Proving the ground-state spin of a seven-site cluster with 14 bonds as a site energy varies

The seven sites have one orbital each, and the 14 bonds are 1–2–…–7, 1–7, 2–5, 2–6, 3–6, 3–7, 4–6, 4–7 and 5–7. The Hamiltonian is H = −t Σ hᵢⱼ + U Σ nᵢ↑nᵢ↓, where hᵢⱼ = Σσ (c†ᵢσ cⱼσ + h.c.) hops along a bond. Here t = 1 and U = 8, so energies are in units of t.

Let H(λ) be this Hamiltonian with the energy of site 7 raised by λ. E(S) is the finite model's lowest energy with seven electrons and total spin S. Which spin is lowest at each point of 2 ≤ λ ≤ 6?

Lower bounds are rounded down, intervals where the spin is proved are rounded inwards, and those that contain a crossing outwards. Percentages come from the printed intervals.

Values on a grid prove nothing in between, but each E is a minimum of functions linear in λ, and so is concave. It therefore lies above the chord through any two lower bounds, between their points, and below the straight line ⟨H(λ)⟩ of any one trial state, whose slope is that state's occupation of the shifted sites. The lower bounds below come from verified Cholesky factorizations (the numbers of multiplets are 784 for S = 1/2 and 392 for S = 3/2; 0.6 s in all), and the lines from the lowest state at each point, rounded upwards.

λ | E(1/2) ≥ | line above E(1/2) | E(3/2) ≥ | line above E(3/2) | other spins ≥
2 | −0.9660 | −2.8795 + 0.9568λ | −0.7251 | −2.4729 + 0.874λ | −0.0665
4 | 0.8776 | −2.6095 + 0.8718λ | 0.8797 | −1.9818 + 0.7154λ | 1.4719
4.5 | 1.3019 | −2.3998 + 0.8227λ | 1.2239 | −1.7478 + 0.6605λ | 1.7875
6 | 2.2062 | −0.6778 + 0.4807λ | 2.0756 | −0.7576 + 0.4723λ | 2.5534

The lines above E(1/2) from λ = 2 and 4 meet at λ ≈ 3.17647, at a height of 0.1597. The nearest rival chord, under E(3/2), is at 0.2189 there and clears both ends too, so S = 1/2 on that whole interval. Between λ = 4 and 4.5, the chord under E(3/2) minus the line −2.6095 + 0.8718λ above E(1/2) goes from 0.0020 to −0.0897, which gives S = 1/2 from 4 up to 4.0109. Between λ = 4.5 and 6, the chord under E(1/2) minus the line −1.7478 + 0.6605λ above E(3/2) goes from 0.07745 to −0.0090, which gives S = 3/2 from 4.5 up to 5.843. The points were chosen one at a time, each near the middle of a long stretch that was still open. Using every interval's chords and the lines from its two ends, they decide this much:

point added | proved | share of the range left open
2 and 6 | S = 1/2 on (2, 2.93); S = 3/2 on (5.6, 6) | 67%
4 | S = 1/2 on (2, 4); S = 3/2 on (5.33, 6) | 33%
4.5 | S = 1/2 on (2, 4.0109); S = 3/2 on (4.0166, 6) | 0.14%

The doublet and the quartet cross somewhere in 4.0109 ≤ λ ≤ 4.0166. At λ = 4 their lines' slopes are 0.8718 and 0.7154, so raising λ favours the quartet.